Building a superpotential for a sum of two powers in two dimensions, one function at a time

In the continuum in two dimensions, H = −∇² + V(r) (ħ = 1, mass ½), with V(r) = r² − 0.2/r^(3/2). Bound the lowest level E with m = 0 and with |m| = 2 by factorizing H. Errors are relative to the kinetic energy.

Bounds are rounded outwards (lower ones down, upper ones up). Errors come from the printed numbers, unless stated otherwise; those marked "under" are worst cases, rounded up.

For m = 0 and any φ(r), let A = d/dr − 1/(2r) + φ. On reduced radial functions H = A†A + L, where L = V + φ′ + φ/r − φ², so E ≥ inf L (Barta), as A†A ≥ 0. If the solution of Au = 0 has a finite norm and energy, it gives the upper bound ⟨L⟩. Maximizing inf L is a convex problem. Of 34 candidate terms, each step adds the one that does best and can be rounded and proved in interval arithmetic, with near ties going to the shorter formula. A few of the others, picked by rank, are compared with it, using unrounded and uncertified optima. The tables give each step's bounds, L at a few radii, and the time to round and prove the lower bound. Errors are measured from the middle of the node count's interval.

1. Alone, 1/√r leaves an error of 88%. With φ = 0.6/√r, L = 0.1/r^(3/2) − 0.36/r + r² ≥ −0.67, tightest at r ≈ 0.17. Here u = √r exp(−1.2√r).
2. Adding r removes 87% of the error. That gain would be 98% as large with r/√(4 + r²), 82% with √(0.2 + r) and 5.4% with 1/r^(3/4). With φ = 0.53/√r + 0.94r, L = 0.065/r^(3/2) − 0.2809/r + 1.88 − 0.9964√r + 0.1164r² ≥ 0.74, tightest at r ≈ 0.15. Here u = √r exp(−1.06√r − 0.47r²).
3. Adding 1/(0.5 + r) removes 90% of the error. That gain would be 94% as large with e^(−r), 63% with 1/r and 22% with 1/r^(3/4). With φ = 0.4/√r + 0.94r + 0.099/(0.5 + r), L = −0.16/r + 1.88 − 0.752√r + 0.1164r² + 0.099/(r(0.5 + r)) − 0.0792/(√r (0.5 + r)) − 0.18612r/(0.5 + r) − 0.108801/(0.5 + r)² ≥ 0.924, tightest at r ≈ 0.16 and 1.0.
4. Adding r e^(−5r) removes 72% of the error. That gain would be 73% as large with 1/r. With φ = 0.4/√r + 0.944r + 0.085/(0.5 + r) + 0.17r e^(−5r), φ′ = −0.2/r^(3/2) + 0.944 − 0.34/(1 + 2r)² + 0.17(1 − 5r)e^(−5r) and L ≥ 0.9383, tightest at r ≈ 0.35 and 1.0.

A validated node count gives 0.9437997 < E < 0.9437998, with a kinetic energy near 1.84.
step | lower | error | upper | error | L(0.04) | L(0.27) | L(0.63) | L(1.1) | L(2) | time
1 | −0.67 | 88% | 25.3 | 1320% | 3.50 | −0.55 | 0.03 | 0.97 | 3.86 | 10 ms
2 | 0.74 | 11% | 0.961 | 0.93% | 2.78 | 0.79 | 0.82 | 0.78 | 0.82 | 20 ms
3 | 0.924 | 1.1% | 0.943870 | 0.0038% | 1.193 | 0.935 | 0.937 | 0.925 | 1.033 | 60 ms
4 | 0.9383 | 0.30% | 0.943846 | 0.0025% | 0.9406 | 0.9395 | 0.9405 | 0.9389 | 1.0299 | 0.1 s

Refitting without one term multiplies the final unrounded error by ∞ (1/√r), 240 (r), 11 (1/(0.5 + r)) and 3.6 (r e^(−5r)). At step 2 the dual optimum (uncertified), the lowest-energy distribution that these terms can't rule out, puts probabilities 0.7136 and 0.2864 at r ≈ 0.1439 and 1.554. Its ⟨r⟩ ≈ 0.548 and ⟨V⟩ ≈ −1.94 compare with the true 0.699 and −0.900.

For |m| = 2, L = V + φ′ + 5φ/r − φ².

1. Alone, 1/√r leaves an error of 50%. Using 1/r^(3/4) instead would make it 1.2 times as large, and using 1/r instead would make it 1.3 times as large. With φ = 2/√r, L = 8.8/r^(3/2) − 4/r + r² ≥ 4.37, tightest at r ≈ 1.5. Here u = r^(5/2) exp(−4√r).
2. Adding r removes 99.8% of the error. That gain would be 93% as large with r/√(25 + r²). With φ = 0.0445/√r + 0.995r, L = 0.00025/r^(3/2) − 0.00198025/r + 5.97 − 0.088555√r + 0.009975r² ≥ 5.8823, tightest at r ≈ 1.7. Here u = r^(5/2) exp(−0.089√r − 0.4975r²).
3. Adding r/√(1 + r²) removes 98% of the error. That gain would be 99% as large with a constant. With φ = 0.04448/√r + 0.9998r − 0.00934r/√(1 + r²), L = 0.00016/r^(3/2) − 0.0019784704/r + 5.9988 − 0.088942208√r + 0.00039996r² − 0.05604/√(1 + r²) + 0.0008308864√r/√(1 + r²) + 0.018676264r²/√(1 + r²) − 0.0000872356r²/(1 + r²) + 0.00934r²/(1 + r²)^(3/2) ≥ 5.885817, tightest at r ≈ 1.2 and 2.2.

A validated node count gives 5.88589108 < E < 5.88589109, with a kinetic energy near 3.04.
step | lower | error | upper | error | L(0.6) | L(1.1) | L(1.6) | L(2.2) | L(3) | time
1 | 4.37 | 50% | 10.23 | 143% | 12.63 | 5.20 | 4.41 | 5.72 | 9.36 | 7 ms
2 | 5.8823 | 0.12% | 5.8858940 | 0.000096% | 5.9022 | 5.8876 | 5.8824 | 5.8861 | 5.9058 | 30 ms
3 | 5.885817 | 0.0024% | 5.885891094 | under 5×10⁻⁷% | 5.88746 | 5.885824 | 5.885855 | 5.885819 | 5.886185 | 90 ms

These factorizations alone put the excitation energy between 4.9419 and 4.9476.